Rydberg blockade on a 13-site patch of the triangular lattice, at detuning Δ = 0.5

13 atoms sit on a triangular grid of spacing 1:
 1   2   3
   4   5
 6   7   8
   9  10
11  12  13
A radius of 1.3 blockades 24 pairs: 1–2, 1–4, 2–3, 2–4, 2–5, 3–5, 4–5, 4–6, 4–7, 5–7, 5–8, 6–7, 6–9, 7–8, 7–9, 7–10, 8–10, 9–10, 9–11, 9–12, 10–12, 10–13, 11–12, 12–13. No such pair may be doubly excited. In units of half the Rabi frequency, H = −Σ σˣᵢ − Δk on the allowed configurations, where k counts excited atoms and Δ = 0.5. Bound the lowest energy E₀.

Bounds, including those on Hψ/ψ, ⟨k⟩ and the cliques' levels, are rounded outwards (lower ones down, upper ones up). Widths come from the printed bounds.

Keeping the blockade only inside the cliques {1}, {2,3,5}, {4,6,7}, {8,10}, {9,11,12}, {13} enlarges the space, which can only lower the energy. Each clique is then a superatom whose drive grows as √size, with lowest level −(0.5 + √(0.25 + 4×3))/2 = −2, −(0.5 + √(0.25 + 4×2))/2 > −1.687 and −(0.5 + √(0.25 + 4×1))/2 > −1.281, so E₀ ≥ −3×2 − 1.687 − 2×1.281 = −10.249.

Off-diagonal elements are ≤ 0, so E₀ ≥ min Hψ/ψ for any ψ > 0 (Barta). The N(k) configurations with k excitations leave at most F(k) atoms free to be excited. Take ψ = 0.8ᵏ. Then Hψ/ψ (last column) is lowest for an excited set that leaves the most free:
k | N | such a set | its free atoms | F | −k/0.8 − 0.5k − 0.8F ≥
0 | 1 | {} | {1…13} | 13 | −10.4
1 | 13 | {1} | {3,5…13} | 10 | −9.75
2 | 54 | {1,3} | {6…13} | 8 | −9.9
3 | 87 | {1,3,6} | {8,10,11,12,13} | 5 | −9.25
4 | 58 | {1,3,6,8} | {11,12,13} | 3 | −9.4
5 | 15 | {1,3,6,8,11} | {13} | 1 | −9.55
6 | 1 | {1,3,6,8,11,13} | {} | 0 | −10.5
So this ψ gives E₀ ≥ −10.50. From above, ψ = 0.75ᵏ weights the rows by N×0.5625ᵏ ≈ 1, 7.31, 17.1, 15.5, 5.81, 0.845, 0.0317. The unrounded weights give ⟨k⟩ ≥ 2.429, so E₀ ≤ −(0.5 + 2/0.75)⟨k⟩ ≤ −7.69.

Now let ψ be any function of k. Barta gives E₀ ≥ −9.52 if every ratio r(k) = ψ(k+1)/ψ(k) has F(k)r(k) ≤ 9.52 − 0.5k − k/r(k−1). Rounding each down:
  r(0) = 9.52/13 → 0.7323
  r(1) = (9.52 − 0.5 − 1/0.7323)/10 → 0.7654
  r(2) = (9.52 − 1 − 2/0.7654)/8 → 0.7383
  r(3) = (9.52 − 1.5 − 3/0.7383)/5 → 0.7913
  r(4) = (9.52 − 2 − 4/0.7913)/3 → 0.8216
  r(5) = (9.52 − 2.5 − 5/0.8216)/1 → 0.9343
and finally 9.52 − 3 − 6/0.9343 ≈ 0.098 ≥ 0. This is a tridiagonal eigenproblem with squared off-diagonals (k+1)F(k) = 13, 20, 24, 20, 15, 6. Rayleigh's upper bound replaces F(k) by its mean (k+1)N(k+1)/N(k), giving 13, 2²×54/13 ≈ 16.6, 3²×87/54 ≈ 14.5, 4²×58/87 ≈ 10.7, 5²×15/58 ≈ 6.47, 6²×1/15 ≈ 2.40.

Or each excited atom brings its own factor:
atoms | neighbours | factor | true occupation ≈
1, 3, 11, 13 | 1: {2,4} | 0.97 | 0.48
6, 8 | 6: {4,7,9} | 0.97 | 0.42
2, 12 | 2: {1,3,4,5} | 0.39 | 0.04
4, 5, 9, 10 | 4: {1,2,5,6,7} | 0.56 | 0.05
7 | 7: {4,5,6,8,9,10} | 0.39 | 0.04
Of the 229 configurations, none is worse than the first of these three:
  none excited, all free: −6×0.97 − 3×0.39 − 4×0.56 ≥ −9.230
  {2,7,12} excited, none free: −1.5 − 3/0.39 ≥ −9.193
  {2,6,8,12} excited, none free: −2 − 2/0.39 − 2/0.97 ≥ −9.191
So E₀ ≥ −9.230, against −10.50 with one factor.

Barta's and Rayleigh's bounds, each optimized separately, with parameters counted after symmetry and widths relative to the 5.2794 that driving provably gains below −3:
  ψ(k), from the two tridiagonal eigenvalues (6 parameters): [−9.5184, −7.7585], 33%
  a factor per excited atom (5 parameters): [−9.1990, −8.2577], 18%
  × a function of k (10 parameters): [−8.7244, −8.2650], 8.7%
  × a factor per free atom (14 parameters): [−8.3917, −8.2781], 2.2%
  × pair factors at distance 2 in the blockade graph (22 parameters): [−8.3471, −8.2787], 1.3%
  eigenvector (all 229 configurations): [−8.2795, −8.2794]

Eigenvectors also give E₀ ≥ −7.5657 at Δ = 0.25 and −9.0934 at 0.75. By concavity in Δ, the ground state's ⟨k⟩ lies between 4(8.2794 − 7.5657) = 2.8548 and 4(9.0934 − 8.2794) = 3.256.